A sum of squares for two coupled anharmonic coordinates

(a) A particle in two dimensions has H = −∇² + V with V = 4x⁴ − x³y + y⁴ (ħ²/2m = 1). E₀ is its lowest energy. Enclose E₀ between a sum of squares and a Gaussian.
(b) As in (a), with V = 4x⁴ − 2x³y + y⁴.
(c) As in (a), with V = 4x⁴ − 4x³y + y⁴.

Bounds are rounded outwards (lower ones down, upper ones up). Gaps and percentages come from the rounded numbers as printed.

(a) For any real vector field W, H = ΣAᵢ†Aᵢ + U with Aᵢ = ∂ᵢ + Wᵢ and U = V + div W − |W|². So E₀ ≥ min U.

W = (x, y) has div W = 2 and |W|² = x² + y², so
  U = 4x⁴ − x³y + y⁴ − x² − y² + 2
    = 4(x² − xy/8 − y²/8 − 1/8)² + (15/16)(−xy/15 + y² − 3/5)² + (14/15)(xy − 3/28)² + 89/56
and E₀ ≥ 89/56 > 1.58.

W = (3x/2, y) has div W = 5/2 and |W|² = 9x²/4 + y², so
  U = 4x⁴ − x³y + y⁴ − 9x²/4 − y² + 5/2
    = 4(x² − xy/8 − y²/8 − 9/32)² + (15/16)(−xy/15 + y² − 41/60)² + (14/15)(xy − 11/56)² + 383/224
and E₀ ≥ 383/224 > 1.70.

W = (3x/2 − y/20, y − x/20) has div W = 5/2 and |W|² = 901x²/400 − xy/4 + 401y²/400, so
  U = 4x⁴ − x³y + y⁴ − 901x²/400 + xy/4 − 401y²/400 + 5/2
    = 4(x² − xy/8 − y²/16 − 901/3200)² + (63/64)(−2xy/63 + y² − 813/1400)² + (55/126)(xy − 171/2200)² + 813249/440000
and E₀ ≥ 813249/440000 > 1.84.

Upper bound. Let ψ² be Gaussian with covariance C = [[α, κ], [κ, β]] and mean 0, so that its kinetic energy is tr C⁻¹/4. Here ⟨V⟩ = 12α² − 3ακ + 3β². With α = 1/5, β = 2/5 and κ = 0, E₀ ≤ (5/4 + 5/8) + (12/25 + 12/25) = 567/200 < 2.84.

So 1.84 ≤ E₀ ≤ 2.84, a gap of 37% of the zero-point energy. Numerically (uncertified) E₀ ≈ 2.739. On the same scale the lower bounds 1.58, 1.70 and 1.84 miss it by 42%, 38% and 33%, and the upper by 3.7%.

(b) W = (x, y) has div W = 2 and |W|² = x² + y², so
  U = 4x⁴ − 2x³y + y⁴ − x² − y² + 2
    = 4(x² − xy/4 − y²/8 − 1/8)² + (15/16)(−2xy/15 + y² − 3/5)² + (11/15)(xy − 3/11)² + 17/11
and E₀ ≥ 17/11 > 1.54.

W = (5x/3 − y/6, 5y/6 − x/6) has div W = 5/2 and |W|² = 101x²/36 − 5xy/6 + 13y²/18, so
  U = 4x⁴ − 2x³y + y⁴ − 101x²/36 + 5xy/6 − 13y²/18 + 5/2
    = 4(x² − xy/4 − y²/24 − 101/288)² + (143/144)(−6xy/143 + y² − 725/1716)² + (35/429)(xy + 83/140)² + 1703/945
and E₀ ≥ 1703/945 > 1.80.

Upper bound. Here ⟨V⟩ = 12α² − 6ακ + 3β². With α = 1/5, β = 2/5 and κ = 3/100, E₀ ≤ (1000/791 + 500/791) + (12/25 − 9/250 + 12/25) < 2.83.

So 1.80 ≤ E₀ ≤ 2.83, a gap of 38% of the zero-point energy. Numerically (uncertified) E₀ ≈ 2.723. On the same scale the lower bounds 1.54 and 1.80 miss it by 43% and 34%, and the upper by 3.9%.

(c) W = (2x/3, 2y/3) has div W = 4/3 and |W|² = 4x²/9 + 4y²/9, so
  U = 4x⁴ − 4x³y + y⁴ − 4x²/9 − 4y²/9 + 4/3
    = 4(x² − xy/2 − y²/4 − 1/18)² + (3/4)(−2xy/3 + y² − 10/27)² + (2/3)(xy − 4/9)² + 88/81
and E₀ ≥ 88/81 > 1.08.

W = (5x/4 − y/4, 3y/4 − x/4) has div W = 2 and |W|² = 13x²/8 − xy + 5y²/8, so
  U = 4x⁴ − 4x³y + y⁴ − 13x²/8 + xy − 5y²/8 + 2
    = 4(x² − xy/2 − y²/6 − 13/64)² + (8/9)(−3xy/8 + y² − 129/256)² + (5/24)(xy − 57/160)² + 1013/640
and E₀ ≥ 1013/640 > 1.58.

Upper bound. Here ⟨V⟩ = 12α² − 12ακ + 3β². With α = 1/4, β = 1/3 and κ = 1/15, E₀ ≤ (75/71 + 225/284) + (3/4 − 1/5 + 1/3) = 5819/2130 < 2.74.

So 1.58 ≤ E₀ ≤ 2.74, a gap of 44% of the zero-point energy. Numerically (uncertified) E₀ ≈ 2.646. On the same scale the lower bounds 1.08 and 1.58 miss it by 59% and 40%, and the upper by 3.6%.